16 spin-polarized fermions on Haldane's sphere at 2l = 20 with dipolar repulsion

N = 16 spin-polarized fermions share the 21 orbitals of one Landau level on a sphere, a finite shell with l = 10. That is the value 2l = (5/4) N of the conjugate Laughlin ν = 4/5 state. With n_m the number of pairs of angular momentum 2l − m (m odd), and Haldane's pseudopotentials V_m as coefficients,
H = 2.4969 n₁ + 0.3372 n₃ + 0.1601 n₅ + 0.1029 n₇ + 0.0763 n₉ + 0.0618 n₁₁ + 0.0531 n₁₃ + 0.0477 n₁₅ + 0.0445 n₁₇ + 0.0429 n₁₉.
These are the rounded values for 10/r³ in the n = 0 Landau level, with r the chord in magnetic lengths ℓ and radius √10. There is no neutralizing background. Bound the ground-state energy E.

Bounds are rounded outwards (lower ones down, upper ones up), and the certificate's constant down. Gaps come from the printed numbers, and the shares of the excess are rounded to sum to 100%.

The 10 numbers n_m ≥ 0 sum to 120. Spread evenly over the pair states they give 69.493, the mean energy of all 20,349 states. The occupations 011111111000111111110 of the L_z orbitals give E ≤ 65.708. An unrestricted determinant (0.1 s) gives E ≤ 65.167. The best vector in 649 occupation states (0.2 s) gives E ≤ 64.802. Gaps to the best upper bound are given as shares of the 4.691 gained below that mean.

Minimizing ⟨H⟩ over mean n_m, under conditions that every state obeys, bounds E from below. The rank-k density multipole has the square G_k = 16 + 2 Σ R_k(m) n_m ≥ 0, where the 6j symbol in R_k(m) = 21(−1)^m{10 10 20−m; 10 10 k} makes it a polynomial in x = (20 − m)(21 − m)/220 − 1: R₁ = x, R₂ = (660 x² + 3 x − 220)/437. The five holes form h_m = n_m − (11/21) w_m ≥ 0 pairs in a channel of w_m states, so n₁ ≥ 143/7, n₃ ≥ 55/3, n₅ ≥ 341/21 and so on.
With G₁ alone, the minimum 15.109 has n₅ ≈ 48.28 and n₇ ≈ 71.72, where R₁ ≈ 0.091, −0.173 and G₁ = 0. Dually, with rounded multipliers, every V_m ≥ 0.1403 + 0.2170 R₁, and Σ R_k n_m ≥ −8, so E ≥ 120·0.1403 − 8·0.2170 ≥ 15.100.
With G₁ and G₂ alone, the minimum 22.998 has n₃ ≈ 40.36, n₅ ≈ 50.97 and n₁₉ ≈ 28.67, where R₂ ≈ −0.270, −0.490, 0.973 and G₁ = G₂ = 0. Dually, again with rounded multipliers, every V_m ≥ 0.2350 + 0.4207 R₁ + 0.2310 R₂, so E ≥ 120·0.2350 − 8·0.6517 ≥ 22.986.
With G₁, …, G₃ alone, the minimum 40.850 has n₁ ≈ 7.44, n₃ ≈ 55.98, n₁₁ ≈ 44.50 and n₁₃ ≈ 12.08, where R₃ ≈ −0.113, −0.449, 0.379, 0.092 and G₁ = G₂ = G₃ = 0.
With G₁, …, G₄ alone, the minimum 52.112 has n₁ ≈ 13.44, n₃ ≈ 41.86, n₉ ≈ 45.38, n₁₁ ≈ 7.90 and n₁₉ ≈ 11.42, where R₄ ≈ −0.383, −0.134, −0.098, −0.402, 0.909 and G₁ = G₂ = G₃ = G₄ = 0.
Each row gives the bound, and the multipole that its minimum violates most, both from unrounded n_m.
conditions | E ≥ | gap | worst multipole | time
G_k, k ≤ 1 | 15.109 | 1059% | G₂ = −97 | <1 ms
G_k, k ≤ 2 | 22.998 | 891% | G₃ = −90 | <1 ms
G_k, k ≤ 3 | 40.850 | 511% | G₄ = −50 | <1 ms
G_k, k ≤ 4 | 52.112 | 271% | G₁₁ = −28 | <1 ms
G_k, k ≤ 5 | 54.121 | 228% | G₈ = −31 | 1 ms
G_k, k ≤ 6 | 54.121 | 228% | G₈ = −31 | 1 ms
G_k, k ≤ 8 | 54.300 | 224% | G₉ = −32 | 2 ms
G_k, k ≤ 10 | 55.745 | 193% | G₁₁ = −12 | 2 ms
G_k, k ≤ 12 | 57.221 | 162% | all ≥ 0 | 3 ms
all G_k, holes | 64.740 | 1.3% | all ≥ 0 | 9 ms

A rounded certificate for the full linear program subtracts
0.10866 G₁ + 0.04222 G₂ + 0.00263 G₅ + 2.13531 h₁ + 0.09305 h₃ + 0.00648 h₉ + 0.00733 h₁₁ + 0.00432 h₁₃ + 0.00128 h₁₅
from H, leaving the constant 43.063427 and pair energies ≥ 0.180641. So E ≥ 120·0.180641 + 43.063427 ≥ 64.740. The best trial state's excess of 0.062 over that sits, by unrounded values, in G₂ (50%), G₅ (22%), h₉ (12%), h₁₁ (9%) and h₁₃ (4%), with the other 3% in smaller terms.

For cubic O, O†O + OO† has no three-body part, so it constrains the n_m too. Its positivity for O = a†a†a† (T1: 25 blocks up to 4×4, 30 ms) leaves the bound as it is. Adding O = a†a†a (T2: 29 blocks up to 10×10, 70 ms) gives 64.780 (gap 0.47%). In all, 64.780 ≤ E ≤ 64.802, with the lower bound from the run with T2, whose own certificate isn't printed.

The mean n_m at each optimum, and the structure factor from all the unrounded n_m (uncertified):
m | x | spread evenly | linear program | + T1, T2 | best trial
1 | 0.73 | 22.29 | 20.43 | 20.43 | 20.43
3 | 0.39 | 20.00 | 18.33 | 18.33 | 18.34
5 | 0.09 | 17.71 | 18.02 | 19.55 | 20.29
7 | −0.17 | 15.43 | 20.83 | 17.70 | 16.34
9 | −0.40 | 13.14 | 12.05 | 13.14 | 13.24
11 | −0.59 | 10.86 | 9.95 | 10.25 | 10.69
13 | −0.75 | 8.57 | 7.86 | 8.13 | 8.41
15 | −0.86 | 6.29 | 5.76 | 6.26 | 6.31
17 | −0.95 | 4.00 | 4.09 | 4.29 | 4.15
19 | −0.99 | 1.71 | 2.69 | 1.93 | 1.80
G_k/16 for k = 1, …, 12, linear program: 0, 0, 0.31, 0.78, 0, 0.22, 0.38, 0.53, 0.11, 0.26, 0.42, 0.46.
+ T1, T2: 0.00, 0.03, 0.32, 0.62, 0.21, 0.19, 0.32, 0.37, 0.34, 0.33, 0.32, 0.26.
Best trial: 0.00, 0.05, 0.32, 0.54, 0.31, 0.19, 0.24, 0.36, 0.41, 0.36, 0.27, 0.20.

Adding ⟨H⟩ ≤ 64.803 (just above the upper bound) and extremizing each quantity proves that every ground state has 20.42 ≤ ⟨n₁⟩ ≤ 20.44, 18.33 ≤ ⟨n₃⟩ ≤ 18.57, 6.49 ≤ ⟨G₄⟩ ≤ 12.34 and G₁ ≤ 0.222. As L(L + 1) = 110 G₁, its angular momentum is L ≤ 4, out of a possible 40.